Closed-walk bounds for the Kitaev model on a three-coordinated cubic net, K = (2, 3)

Spins 1/2, with their three Pauli matrices Γ, sit on an infinite three-coordinated cubic net. Its 3D cell has twelve sites (A1 to A12), and A12(0,−1,0) is A12 shifted by (0,−1,0) cells. Each cell's 18 bonds form two symmetry classes:
class 1, K₁ = 2: A1–A2, A3–A5, A4–A10, A6–A7, A8–A9, A11–A12(0,−1,0) (making dimers)
class 2, K₂ = 3: A1–A7(0,0,1), A1–A11, A2–A3, A2–A4, A3–A4(1,1,1), A5–A6, A5–A8(0,1,0), A6–A8, A7–A11(1,0,−1), A9–A10(2,0,1), A9–A12(2,0,0), A10–A12 (making chains)
A site uses a different Γ for each of its bonds in H = Σ K ΓᵢΓⱼ. Bound the ground-state energy per site, e, without assuming a flux sector.

Bounds are rounded outwards (lower ones down, upper ones up). Gaps come from the printed bounds.

Kitaev's mapping turns H into free Majorana fermions with conserved bond signs uᵢⱼ = −uⱼᵢ = ±1. For the best signs, e = −⟨|ε|⟩/2, averaged over the eigenvalues ε of Mᵢⱼ = iKuᵢⱼ. Row sums show |ε| ≤ 8. The moments μₙ = ⟨εⁿ⟩ count closed walks, and odd loops cancel against their reverses. Let w₁, w₂, w₃, w₄, w₅, w₆ be the mean product of iu around these loops, from −1 (π flux) to 1:
w₁: A1–A11–A12(0,−1,0)–A9(−2,−1,0)–A10(0,−1,1)–A4(0,−1,1)–A2(0,−1,1)–A3(0,−1,1)–A5(0,−1,1)–A8(0,0,1)–A6(0,0,1)–A7(0,0,1), three dodecagons a cell
w₂: A2–A3–A5–A8(0,1,0)–A6(0,1,0)–A5(0,1,0)–A3(0,1,0)–A2(0,1,0)–A4(0,1,0)–A3(−1,0,−1)–A5(−1,0,−1)–A6(−1,0,−1)–A8(−1,0,−1)–A5(−1,−1,−1)–A3(−1,−1,−1)–A4, six 16-site loops a cell
w₃: A1–A2–A3–A5–A6–A8–A5(0,−1,0)–A6(0,−1,0)–A8(0,−1,0)–A9(0,−1,0)–A12(2,−1,0)–A11(2,0,0)–A7(1,0,1)–A1(1,0,0)–A11(1,0,0)–A7(0,0,1), six 16-site loops a cell
w₄: A1–A2–A3–A5–A6–A7–A11(1,0,−1)–A1(1,0,−1)–A7(1,0,0)–A6(1,0,0)–A5(1,0,0)–A3(1,0,0)–A2(1,0,0)–A1(1,0,0)–A11(1,0,0)–A7(0,0,1), twelve 16-site loops a cell
w₅: A1–A2–A3–A5–A6–A8–A5(0,−1,0)–A3(0,−1,0)–A4(1,0,1)–A10(1,0,1)–A12(1,0,1)–A9(−1,0,1)–A8(−1,0,1)–A6(−1,0,1)–A7(−1,0,1)–A11, twelve 16-site loops a cell
w₆: A1–A2–A3–A5–A6–A7–A11(1,0,−1)–A12(1,−1,−1)–A9(−1,−1,−1)–A8(−1,−1,−1)–A5(−1,−2,−1)–A3(−1,−2,−1)–A4(0,−1,0)–A10(0,−1,0)–A12(0,−1,0)–A11, three 16-site loops a cell
With ΣK² = 22 at A1,
  μ₂ = 22
  μ₄ = 790
  μ₆ = 32788
  μ₈ = 1462918
  μ₁₀ = 68210332
  μ₁₂ = 3276817948 + 629856w₁
  μ₁₄ = 160872561256 + 129330432w₁
  μ₁₆ = 8029726303174 + 16174702080w₁ + 136048896w₂ + 136048896w₃ + 120932352w₄ + 120932352w₅ + 13436928w₆

Cauchy–Schwarz gives e ≥ −√μ₂/2 ≥ −2.3453. An even polynomial that touches t = |ε| from above at 3 and 7 uses more:
  53361 + 9223t² − 137t⁴ + t⁶ − 42000t = (t − 3)²(t − 7)²(121 + 20t + t²) ≥ 0.
Averaging gives 42000⟨|ε|⟩ ≤ 180825 for any flux. So e ≥ −2411/1120 > −2.1527.

For a trial sector, take u = 1 along each bond as listed, but −1 on A5–A6 and A7(0,0,1)–A11(1,0,0), repeated by (1,1,0), (1,0,1) and (0,1,1). Then w₁ = −1, w₂ = −1/3, w₃ = −1/3, w₄ = 1/3, w₅ = −1/3 and w₆ = −1, and this sector has μ₄ = 790 and μ₆ = 32788. Hölder's inequality gives e ≤ −√(μ₂³/μ₄)/2 ≤ −1.8356, and polynomials under |ε| of degree 8, 12, 16, 20 and 32 give −1.9864, −2.0312, −2.0501, −2.0601 and −2.0723. An uncertified band sum is −2.0805.

Any even polynomial above |ε| on [0, 8] bounds e from below once every loop is given its worst flux. A linear program picks one of each degree, and Sturm's theorem checks it. The last two columns describe the uncertified optimum, and like the gap they use the loop relations.
degree | loop types | e ≥ | with loop relations | relative gap to −2.0723 | touches at t | w₁, w₂, w₃, w₄
2 | 0 | −2.3453 | −2.3453 | 13% | 4.7 | –
4 | 0 | −2.2258 | −2.2258 | 7.4% | 3.8, 8.0 | –
6 | 0 | −2.1473 | −2.1473 | 3.6% | 2.7, 6.6 | –
8 | 0 | −2.1289 | −2.1289 | 2.7% | 2.4, 6.1, 8.0 | –
10 | 0 | −2.1093 | −2.1093 | 1.8% | 1.9, 5.1, 7.0 | –
12 | 1 | −2.1036 | −2.1036 | 1.5% | 1.7, 4.7, 6.8, 8.0 | −1
14 | 1 | −2.0959 | −2.0959 | 1.1% | 1.4, 4.0, 6.0, 7.2 | −1
16 | 6 | −2.0941 | −2.0941 | 1.1% | 1.4, 3.8, 5.8, 7.1, 8.0 | −1, −1, −1, −1
18 | 12 | −2.0912 | −2.0905 | 0.88% | 1.2, 3.3, 5.1, 6.4, 7.3 | −1, −0.33, −1, −0.33
20 | 28 | −2.0906 | −2.0895 | 0.83% | 1.1, 3.2, 4.9, 6.3, 7.2, 8.0 | −1, −0.33, −1, −0.33
The 188 loop relations at degree 20 are among the linear inequalities that follow when two loops' signs fix that of a third.

The best lower bound is the table's entry for degree 20 with loop relations, from a separate polynomial that isn't printed. So −2.0895 ≤ e ≤ −2.0723. The 0.0172 between the bounds is too wide for this energy argument to fix the sign of w₁, w₂ or w₃. Only w₁, w₂ and w₃ were tested in this way.